A rank-one comparison for the transverse-field Ising model on a graph of six sites and eight bonds

Each site has a spin ½ with Pauli matrices X, Y, Z, and a string is a product of these. Enclose the lowest eigenvalue E₀ of
  (a) H = −Z₁Z₂ − 2Z₂Z₃ − 2Z₂Z₄ − 2Z₂Z₅ − 2Z₂Z₆ − Z₄Z₅ − Z₄Z₆ − Z₅Z₆ − 4X₁ − 3X₂ − 4X₃ − 4X₄ − 4X₅ − 4X₆
  (b) H = Z₁Z₂ + Z₂Z₃ + Z₂Z₄ + Z₂Z₅ + Z₂Z₆ + 2Z₄Z₅ + 2Z₄Z₆ + 2Z₅Z₆ − 3X₁ − 4X₂ − 3X₃ − 3X₄ − 3X₅ − 3X₆
  (c) H = Z₁Z₂ + 2Z₂Z₃ − Z₂Z₄ + Z₂Z₅ + Z₂Z₆ + Z₄Z₅ + 2Z₄Z₆ − Z₅Z₆ − 5X₁ − 5X₂ − 5X₃ − 5X₄ − 5X₅ − 5X₆

Bounds, including intermediate ones, are rounded outwards (lower ones down, upper ones up). Percentages come from the rounded numbers as printed.

(a) Write H = T + V, with T the field. Flipping all spins changes neither. In the Z basis and in binary order from all up, with the first spin kept up, V = −12, −4, −4, 0, −4, 0, 0, 0, −8, 0, 0, 4, 0, 4, 4, 4, 6, 6, 6, 2, 6, 2, 2, −6, 2, 2, 2, −2, 2, −2, −2, −10. Adding the two minima gives E₀ ≥ −23 − 12 = −35.

By Perron–Frobenius the ground state is even under that flip, and an even excitation of T's ground state φ reverses at least two X's. In the even sector, T's lowest level is −23 and its next is Δ = 2(3 + 4) = 14 higher, so there T ≥ −9 − 14|φ⟩⟨φ|. With D = V + 16.14, this gives H + 25.14 ≥ D − Δ|φ⟩⟨φ|. As D is positive, the right side is nonnegative just when ⟨φ|D⁻¹|φ⟩ ≤ 1/Δ, and φ weights all configurations equally. Counting equal values of V together, 32⟨φ|D⁻¹|φ⟩ is
  1/4.14 + 1/6.14 + 1/8.14 + 1/10.14 + 3/12.14 + 3/14.14 + 7/16.14 + 7/18.14 + 4/20.14 + 4/22.14 ≤ 2.2841 ≤ 32/14,
which proves E₀ ≥ −25.14.

For an upper bound, start from the state with X₁ = X₂ = X₃ = X₄ = X₅ = X₆ = 1. With c = cos θ and s = sin θ, U = exp(iθG/2) has U†PU = cP + i·sPG if P anticommutes with G. Apply U in turn for
  G = Z₂Y₅, c₁ = 24/25, s₁ = 7/25
  G = Z₂Y₄, c₂ = 24/25, s₂ = 7/25
  G = Z₂Y₆, c₃ = 12/13, s₃ = 5/13
  G = Z₂Y₃, c₄ = 24/25, s₄ = 7/25
Only products of the fixed strings have nonzero means in the starting state, so ⟨Z₁Z₂⟩ = 0, ⟨Z₂Z₃⟩ = s₄ = 7/25, ⟨Z₂Z₄⟩ = s₂ = 7/25, ⟨Z₂Z₅⟩ = s₁ = 7/25, ⟨Z₂Z₆⟩ = s₃ = 5/13, ⟨Z₄Z₅⟩ = s₁s₂ = 49/625, ⟨Z₄Z₆⟩ = s₂s₃ = 7/65, ⟨Z₅Z₆⟩ = s₁s₃ = 7/65, ⟨X₁⟩ = 1, ⟨X₂⟩ = c₁c₂c₃c₄ = 165888/203125, ⟨X₃⟩ = c₄ = 24/25, ⟨X₄⟩ = c₂ = 24/25, ⟨X₅⟩ = c₁ = 24/25, ⟨X₆⟩ = c₃ = 12/13. This gives ⟨H⟩ = −2·(7/25) − 2·(7/25) − 2·(7/25) − 2·(5/13) − 49/625 − 7/65 − 7/65 − 4 − 3·(165888/203125) − 4·(24/25) − 4·(24/25) − 4·(24/25) − 4·(12/13) ≤ −24.4053.

Hence −25.14 ≤ E₀ ≤ −24.4053, a gap of 52% of the trial energy's depth below the lowest level of the field alone (at −23). Numerically (uncertified) E₀ ≈ −24.8763, so the upper bound has 64% of the slack.

(b) Now V = 11, 1, 1, −1, 1, −1, −1, 5, 9, −1, −1, −3, −1, −3, −3, 3, 1, −5, −5, −3, −5, −3, −3, 7, 3, −3, −3, −1, −3, −1, −1, 9. Adding the two minima gives E₀ ≥ −19 − 5 = −24.

In the even sector, T's lowest level is −19 and its next is Δ = 2(3 + 3) = 12 higher, so there T ≥ −7 − 12|φ⟩⟨φ|. With D = V + 13.04, this gives H + 20.04 ≥ D − Δ|φ⟩⟨φ|. Then 32⟨φ|D⁻¹|φ⟩ is
  3/8.04 + 9/10.04 + 9/12.04 + 4/14.04 + 2/16.04 + 1/18.04 + 1/20.04 + 2/22.04 + 1/24.04 ≤ 2.6644 ≤ 32/12,
which proves E₀ ≥ −20.04.

For an upper bound, take these blocks side by side (unnormalized, with Z = 1 on ↑):
  5|↑↑↑⟩ + 6|↑↑↓⟩ + 7|↑↓↑⟩ + 6|↑↓↓⟩ + 6|↓↑↑⟩ + 7|↓↑↓⟩ + 6|↓↓↑⟩ + 5|↓↓↓⟩ on sites 1, 2 and 3, with ⟨X₁⟩ = ⟨X₃⟩ = 72/73, ⟨X₂⟩ = 71/73, ⟨Z₂⟩ = 0, ⟨Z₁Z₂⟩ = ⟨Z₂Z₃⟩ = −12/73
  |↑↑↑⟩ + 2|↑↑↓⟩ + 2|↑↓↑⟩ + 2|↑↓↓⟩ + 2|↓↑↑⟩ + 2|↓↑↓⟩ + 2|↓↓↑⟩ + |↓↓↓⟩ on sites 4, 5 and 6, with ⟨X₄⟩ = ⟨X₅⟩ = ⟨X₆⟩ = 12/13, ⟨Z₄⟩ = ⟨Z₅⟩ = ⟨Z₆⟩ = 0, ⟨Z₄Z₅⟩ = ⟨Z₄Z₆⟩ = ⟨Z₅Z₆⟩ = −3/13
A term's mean is the product of its parts' means in the blocks. This gives ⟨H⟩ = −12/73 − 12/73 + 2·(−3/13) + 2·(−3/13) + 2·(−3/13) − 3·(72/73) − 4·(71/73) − 3·(72/73) − 3·(12/13) − 3·(12/13) − 3·(12/13) ≤ −19.8292.

Hence −20.04 ≤ E₀ ≤ −19.8292, a gap of 25% of the trial energy's depth below the lowest level of the field alone (at −19). Numerically E₀ ≈ −19.9655, so the upper bound has 65% of the slack.

(c) Now V = 6, 2, 4, −4, 2, 6, 4, 4, 2, −2, 0, −8, −2, 2, 0, 0, −2, −2, 0, −4, −10, −2, −4, 0, 2, 2, 4, 0, −6, 2, 0, 4. Adding the two minima gives E₀ ≥ −30 − 10 = −40.

In the even sector, T's lowest level is −30 and its next is Δ = 2(5 + 5) = 20 higher, so there T ≥ −10 − 20|φ⟩⟨φ|. With D = V + 20.84, this gives H + 30.84 ≥ D − Δ|φ⟩⟨φ|. Then 32⟨φ|D⁻¹|φ⟩ is
  1/10.84 + 1/12.84 + 1/14.84 + 3/16.84 + 5/18.84 + 7/20.84 + 7/22.84 + 5/24.84 + 2/26.84 ≤ 1.5993 ≤ 32/20,
which proves E₀ ≥ −30.84.

For an upper bound, take these blocks side by side:
  5|↑↑↑⟩ + 6|↑↑↓⟩ + 7|↑↓↑⟩ + 6|↑↓↓⟩ + 6|↓↑↑⟩ + 7|↓↑↓⟩ + 6|↓↓↑⟩ + 5|↓↓↓⟩ on sites 1, 2 and 3, with ⟨X₁⟩ = ⟨X₃⟩ = 72/73, ⟨X₂⟩ = 71/73, ⟨Z₂⟩ = 0, ⟨Z₁Z₂⟩ = ⟨Z₂Z₃⟩ = −12/73
  3|↑↑↑⟩ + 3|↑↑↓⟩ + 3|↑↓↑⟩ + 4|↑↓↓⟩ + 4|↓↑↑⟩ + 3|↓↑↓⟩ + 3|↓↓↑⟩ + 3|↓↓↓⟩ on sites 4, 5 and 6, with ⟨X₄⟩ = ⟨X₅⟩ = ⟨X₆⟩ = 42/43, ⟨Z₄⟩ = ⟨Z₅⟩ = ⟨Z₆⟩ = 0, ⟨Z₄Z₅⟩ = ⟨Z₄Z₆⟩ = −7/43, ⟨Z₅Z₆⟩ = 7/43
This gives ⟨H⟩ = −12/73 + 2·(−12/73) − 7/43 + 2·(−7/43) − 7/43 − 5·(72/73) − 5·(71/73) − 5·(72/73) − 5·(42/43) − 5·(42/43) − 5·(42/43) ≤ −30.5215.

Hence −30.84 ≤ E₀ ≤ −30.5215, a gap of 61% of the trial energy's depth below the lowest level of the field alone (at −30). Numerically E₀ ≈ −30.8112, so the upper bound has 91% of the slack.